Temple's inequality for a quartic-plus-sextic potential in two dimensions

(a) A particle in two dimensions has H = −∇² + V with V = r⁶ − r⁴/2 (ħ²/2m = 1). E₀ is its lowest energy. Enclose E₀ from the mean and variance of H in simple states, with a proved bound on the next level.
(b) E₀ is its lowest energy with angular momentum ℓ = 1. The rest is as in (a).
(c) E₀ is its lowest energy with angular momentum ℓ = 3. The rest is as in (a).

Bounds are rounded outwards (lower ones down, upper ones up), and energy variances are rounded up. Gaps and percentages come from the rounded numbers as printed.

(a) The ground state has no node, so work among radial states. Here ∇²ψ = ψ″ + ψ′/r, with weight r.

Let E₁ be the next level in this sector. The harmonic potential V₀ = 4r² has levels eₙ = 2(4n + 2). Since
  V − V₀ + 31/8 = r⁶ − r⁴/2 − 4r² + 31/8 = (r² − 4/3)²(r² + 13/6) + 5/216 ≥ 0
min–max gives E₁ ≥ 12 − 31/8 = 65/8.

If E₁ ≥ ρ, then (H − E₀)(H − ρ) ≥ 0, so a state of mean energy η < ρ and variance σ² gives Temple's bounds η − σ²/(ρ − η) ≤ E₀ ≤ η. Take ρ = 65/8.

For ψ = φ = e^(−5r²/4), (H − 5)ψ = (r⁶ − r⁴/2 − 25r²/4)φ. Averaging over the normalized φ², ⟨rⁿ⁺²⟩/⟨rⁿ⟩ = (n + 2)/5, so ⟨r²⟩ = 2/5, ⟨r⁴⟩ = 8/25, ⟨r⁶⟩ = 48/125, ⟨r⁸⟩ = 384/625, ⟨r¹⁰⟩ = 768/625 and ⟨r¹²⟩ = 9216/3125. Then
  (ψ, (H − 5)ψ) = ⟨r⁶ − r⁴/2 − 25r²/4⟩ = 48/125 − 4/25 − 5/2 = −569/250
  ‖(H − 5)ψ‖² = ⟨r¹² − r¹⁰ − 49r⁸/4 + 25r⁶/4 + 625r⁴/16⟩ = 9216/3125 − 768/625 − 4704/625 + 12/5 + 25/2 = 56837/6250
so η = 5 − 569/250 = 681/250 and σ² = 56837/6250 − (569/250)² < 3.92. Thus E₀ ≥ 681/250 − 3.92/(65/8 − 681/250) > 1.998.

For ψ = (1 + r²)φ with φ = e^(−3r²/2), (H − 2)ψ = (r⁸ + r⁶/2 − 19r⁴/2 + 7r²)φ. Averaging over the normalized φ², ⟨rⁿ⁺²⟩/⟨rⁿ⟩ = (n + 2)/6, so ⟨r²⟩ = 1/3, ⟨r⁴⟩ = 2/9, ⟨r⁶⟩ = 2/9, ⟨r⁸⟩ = 8/27, ⟨r¹⁰⟩ = 40/81, ⟨r¹²⟩ = 80/81, ⟨r¹⁴⟩ = 560/243 and ⟨r¹⁶⟩ = 4480/729. Then
  ‖ψ‖² = ⟨r⁴ + 2r² + 1⟩ = 2/9 + 2/3 + 1 = 17/9
  (ψ, (H − 2)ψ) = ⟨r¹⁰ + 3r⁸/2 − 9r⁶ − 5r⁴/2 + 7r²⟩ = 40/81 + 4/9 − 2 − 5/9 + 7/3 = 58/81
  ‖(H − 2)ψ‖² = ⟨r¹⁶ + r¹⁴ − 75r¹²/4 + 9r¹⁰/2 + 389r⁸/4 − 133r⁶ + 49r⁴⟩ = 4480/729 + 560/243 − 500/27 + 20/9 + 778/27 − 266/9 + 98/9 = 1678/729
so η = 2 + (58/81)/(17/9) = 364/153 and σ² = (1678/729)/(17/9) − (58/153)² < 1.08. Thus E₀ ≥ 364/153 − 1.08/(65/8 − 364/153) > 2.191.

So 2.191 ≤ E₀ ≤ 2.380, a gap of 8.0% of the zero-point energy (2.36). Numerically (uncertified) E₀ ≈ 2.3370. On the same scale the lower bounds 1.998 and 2.191 miss it by 14% and 6.2%, and the upper bounds 2.724 and 2.380 by 16% and 1.8%. With the numerical E₁ ≈ 11.11 for ρ, the last state would give about 2.2554 (uncertified).

(b) Writing ψ = re^(iθ)f(r) makes f a radial function in 4 dimensions, with ∇²f = f″ + 3f′/r and weight r³.

The harmonic potential V₀ = 25r²/4 has levels eₙ = (5/2)(4n + 4). Since
  V − V₀ + 29/4 = r⁶ − r⁴/2 − 25r²/4 + 29/4 = (r² − 3/2)²(r² + 1/2) + 2(r² − 7/4)² ≥ 0
min–max gives E₁ ≥ 20 − 29/4 = 51/4.

Take ρ = 51/4.

For f = φ = e^(−5r²/4), (H − 10)f = (r⁶ − r⁴/2 − 25r²/4)φ. Averaging over the normalized φ², ⟨rⁿ⁺²⟩/⟨rⁿ⟩ = (n + 4)/5, so ⟨r²⟩ = 4/5, ⟨r⁴⟩ = 24/25, ⟨r⁶⟩ = 192/125, ⟨r⁸⟩ = 384/125, ⟨r¹⁰⟩ = 4608/625 and ⟨r¹²⟩ = 64512/3125. Then
  (f, (H − 10)f) = ⟨r⁶ − r⁴/2 − 25r²/4⟩ = 192/125 − 12/25 − 5 = −493/125
  ‖(H − 10)f‖² = ⟨r¹² − r¹⁰ − 49r⁸/4 + 25r⁶/4 + 625r⁴/16⟩ = 64512/3125 − 4608/625 − 4704/125 + 48/5 + 75/2 = 142119/6250
so η = 10 − 493/125 = 757/125 and σ² = 142119/6250 − (493/125)² < 7.19. Thus E₀ ≥ 757/125 − 7.19/(51/4 − 757/125) > 4.98.

So 4.98 ≤ E₀ ≤ 6.06, a gap of 19% of the height above the bottom of the well (5.76). Numerically (uncertified) E₀ ≈ 5.738. On the same scale the lower bound misses it by 13%, and the upper by 5.6%. With the numerical E₁ ≈ 16.94 for ρ, this state would give about 5.395 (uncertified).

(c) Writing ψ = r³e^(3iθ)f(r) makes f a radial function in 8 dimensions, with ∇²f = f″ + 7f′/r and weight r⁷.

The harmonic potential V₀ = 9r² has levels eₙ = 3(4n + 8). Since
  V − V₀ + 97/8 = r⁶ − r⁴/2 − 9r² + 97/8 = (r² − 2)²(r² + 3/2) + 2(r² − 7/4)² ≥ 0
min–max gives E₁ ≥ 36 − 97/8 = 191/8.

Take ρ = 191/8.

For f = φ = e^(−3r²/2), (H − 24)f = (r⁶ − r⁴/2 − 9r²)φ. Averaging over the normalized φ², ⟨rⁿ⁺²⟩/⟨rⁿ⟩ = (n + 8)/6, so ⟨r²⟩ = 4/3, ⟨r⁴⟩ = 20/9, ⟨r⁶⟩ = 40/9, ⟨r⁸⟩ = 280/27, ⟨r¹⁰⟩ = 2240/81 and ⟨r¹²⟩ = 2240/27. Then
  (f, (H − 24)f) = ⟨r⁶ − r⁴/2 − 9r²⟩ = 40/9 − 10/9 − 12 = −26/3
  ‖(H − 24)f‖² = ⟨r¹² − r¹⁰ − 71r⁸/4 + 9r⁶ + 81r⁴⟩ = 2240/27 − 2240/81 − 4970/27 + 40 + 180 = 7390/81
so η = 24 − 26/3 = 46/3 and σ² = 7390/81 − (26/3)² = 1306/81. Thus E₀ ≥ 46/3 − (1306/81)/(191/8 − 46/3) = 74422/5535 > 13.44.

For f = (1 + 2r²)φ with φ = e^(−2r²), (H − 15)f = (2r⁸ − 65r⁴/2 + 50r² − 15)φ. Averaging over the normalized φ², ⟨rⁿ⁺²⟩/⟨rⁿ⟩ = (n + 8)/8, so ⟨r²⟩ = 1, ⟨r⁴⟩ = 5/4, ⟨r⁶⟩ = 15/8, ⟨r⁸⟩ = 105/32, ⟨r¹⁰⟩ = 105/16, ⟨r¹²⟩ = 945/64 and ⟨r¹⁶⟩ = 51975/512. Then
  ‖f‖² = ⟨4r⁴ + 4r² + 1⟩ = 5 + 4 + 1 = 10
  (f, (H − 15)f) = ⟨4r¹⁰ + 2r⁸ − 65r⁶ + 135r⁴/2 + 20r² − 15⟩ = 105/4 + 105/16 − 975/8 + 675/8 + 20 − 15 = 5/16
  ‖(H − 15)f‖² = ⟨4r¹⁶ − 130r¹² + 200r¹⁰ + 3985r⁸/4 − 3250r⁶ + 3475r⁴ − 1500r² + 225⟩ = 51975/128 − 61425/32 + 2625/2 + 418425/128 − 24375/4 + 17375/4 − 1500 + 225 = 1375/32
so η = 15 + (5/16)/10 = 481/32 and σ² = (1375/32)/10 − (1/32)² = 4399/1024. Thus E₀ ≥ 481/32 − (4399/1024)/(191/8 − 481/32) = 32931/2264 > 14.54.

So 14.54 ≤ E₀ ≤ 15.04, a gap of 3.4% of the height above the bottom of the well (14.9). Numerically (uncertified) E₀ ≈ 14.905. On the same scale the lower bounds 13.44 and 14.54 miss it by 9.8% and 2.4%, and the upper bounds 15.34 and 15.04 by 2.9% and 0.91%. With the numerical E₁ ≈ 30.00 for ρ, the last state would give about 14.744 (uncertified).